Testing the largest local energy for a quadratic-plus-quartic potential in three dimensions

(a) A particle in three dimensions has H = −∇² + V with V = 4r⁴ + r²/2 (ħ²/2m = 1). E₀ is its lowest energy with angular momentum ℓ = 1. Writing ψ = rYf(r), with Y a spherical harmonic, makes f a radial function in 5 dimensions, with ∇²f = f″ + 4f′/r and weight r⁴. Let φ > 0 stand for f and have −φ′/φ = W, where W = r/2 − 4r². Prove or refute the claim E₀ ≤ sup Hφ/φ.
(b) As in (a), with V = 4r⁴ + 9r² and W = r − 3r².

Bounds are rounded outwards (lower ones down, upper ones up). Gaps and percentages come from the rounded numbers as printed.

(a) The local energy is U = Hφ/φ = V + div W − W², where div W = W′ + 4W/r. Here
  div W = 5/2 − 24r and W² = 16r⁴ − 4r³ + r²/4
  U = −12r⁴ + 4r³ + r²/4 − 24r + 5/2
  5/2 − U = 12r⁴ − 4r³ − r²/4 + 24r = r(r − 3/2)²(12r + 32/3) + 64r³/3 + 19r²/4 ≥ 0
so sup U ≤ 5/2 = 2.5. That would bound E₀ if φ were a trial state, but it is not normalizable.

The other half of Barta's inequality, E₀ ≥ inf U, holds for any other W too, and needs no decay. With W = ar, U = 4r⁴ + (1/2 − a²)r² + 5a, and inf U is largest near a = 2.78. For W = 3r,
  div W = 15 and W² = 9r²
  U = 4r⁴ − 17r²/2 + 15
  U − 671/64 = 4r⁴ − 17r²/2 + 289/64 = 4(r² − 17/16)² ≥ 0
so E₀ ≥ 671/64 > 10.48. That exceeds 5/2, so the claim is false.

Upper bound. The state f = e^(−ar²/2) has ⟨rⁿ⁺²⟩/⟨rⁿ⟩ = (n + 5)/(2a), and kinetic energy 5a/2. So ⟨H⟩ = 5a/2 + 35/a² + 5/(4a), which has a minimum near a = 3.09, and a = 3 gives E₀ ≤ 15/2 + 35/9 + 5/12 = 425/36 < 11.81.

So 10.48 ≤ E₀ ≤ 11.81, a gap of 11% of the height above the bottom of the well. Numerically (uncertified) E₀ ≈ 11.700. On the same scale the lower bound misses it by 10%, and the upper by 0.94%.

(b) Here
  div W = 5 − 18r and W² = 9r⁴ − 6r³ + r²
  U = −5r⁴ + 6r³ + 8r² − 18r + 5
  5 − U = 5r⁴ − 6r³ − 8r² + 18r = r(r − 3/2)²(5r + 8) + r³ + 19r²/4 ≥ 0
so sup U ≤ 5. That would bound E₀ if φ were a trial state, but it is not normalizable.

With W = ar, U = 4r⁴ + (9 − a²)r² + 5a, and inf U is largest near a = 3.78. For W = 4r,
  div W = 20 and W² = 16r²
  U = 4r⁴ − 7r² + 20
  U − 271/16 = 4r⁴ − 7r² + 49/16 = 4(r² − 7/8)² ≥ 0
so E₀ ≥ 271/16 > 16.937. That exceeds 5, so the claim is false.

Upper bound. The state f = e^(−ar²/2) has ⟨rⁿ⁺²⟩/⟨rⁿ⟩ = (n + 5)/(2a), and kinetic energy 5a/2. So ⟨H⟩ = 5a/2 + 35/a² + 45/(2a), which has a minimum near a = 4.00, and a = 4 gives E₀ ≤ 10 + 35/16 + 45/8 = 285/16 < 17.813.

So 16.937 ≤ E₀ ≤ 17.813, a gap of 4.9% of the height above the bottom of the well. Numerically (uncertified) E₀ ≈ 17.7831. On the same scale the lower bound misses it by 4.8%, and the upper by 0.17%.